A Delsarte–Yudin test of an eigenspace embedding of the point graph of a generalized quadrangle of order (5, 25) as a ground state of 1/r⁴ on S¹⁰⁴

N = 756 classical particles lie on the unit sphere in ℝ¹⁰⁵, and r is the chord between two. The energy E sums 1/r⁴ over all 285390 pairs, and E₀ is its minimum. The candidate is the vertices of the point graph of a generalized quadrangle of order (5, 25), which is distance-regular with intersection array {130, 125; 1, 26}, projected on the eigenspace −26 of its adjacency matrix and normalized.

Bounds are rounded outwards (lower ones down, upper ones up).

A vertex has 130, 625 others at graph distances 1, 2. The eigenvalue equation for the inner products t_i at distance i reads 130t₁ = −26, 1 + 4t₁ + 125t₂ = −26t₁, so they are −1/5, 1/25. Their squares sum to 36/5 over all vertices, which confirms the dimension 756/(36/5) = 105.

With t = x·y = 1 − r²/2, a pair has f(t) = 1/(2 − 2t)². The zonal polynomials of S¹⁰⁴ are P₁ = t, P₂ = (105t² − 1)/104, P₃ = (107t³ − 3t)/104, P₄ = (11663t⁴ − 642t² + 3)/11024, … Decimals are calculated from unrounded values, and then rounded.
t | partners n | f | P₂ | P₃ | P₄
−1/5 | 130 | 25/144 | 2/65 | −4/1625 | −157/430625
1/25 | 625 | 625/2304 | −1/125 | −17/15625 | 3761/20703125
So E/N = ½ Σ n f = 442625/4608. The candidate's structure factors S_k = 1 + Σ n P_k are S₁ = 0, S₂ = 0, S₃ = 0, S₄ = 35316/33125, so it's a 3-design. Any configuration's S_k are sums of squares, and for h = Σ c_k P_k,
2E/N = 756c₀ − h(1) + Σ n (f − h) + Σ_(k≥1) c_k S_k.
A bound needs h ≤ f and c₁, c₂, … ≥ 0.

Equality needs h to touch f at each of the candidate's values of t, tangentially. That takes degree 3, which the design's strength covers. The divided differences of f at −1/5, −1/5, 1/25, 1/25 are
order 0: 25/144, 25/144, 625/2304, 625/2304
order 1: 125/432, 625/1536, 15625/27648
order 2: 40625/82944, 109375/165888
order 3: 78125/110592
Newton's products expand as
t + 1/5 = 1/5 + P₁
(t + 1/5)² = 26/525 + (2/5) P₁ + (104/105) P₂
(t + 1/5)²(t − 1/25) = 8/4375 + (696/13375) P₁ + (312/875) P₂ + (104/107) P₃
So h = 111925/435456 + 0.5220277 P₁ + (641875/870912) P₂ + 0.6866191 P₃. The slack f − h = (15625/331776)(t + 1/5)²(t − 1/25)²(19 − 15t)/(1 − t)² is nonnegative on [−1, 1).

Hence E₀/N ≥ (756c₀ − h(1))/2 = (756 × 111925/435456 − 5075/2304)/2. Both slack sums vanish exactly on the candidate, so it is a ground state, and 96.05577 ≤ E₀/N ≤ 96.05578. Newton's products have no negative coefficient on P₁, P₂, …, so the proof works for every f with nonnegative derivatives: the candidate is universally optimal in Cohn and Kumar's sense.

Lower degrees give 94.1 (degree 1, contacts at −0.001) and 95.10 (degree 2, contacts at −1, 0.007).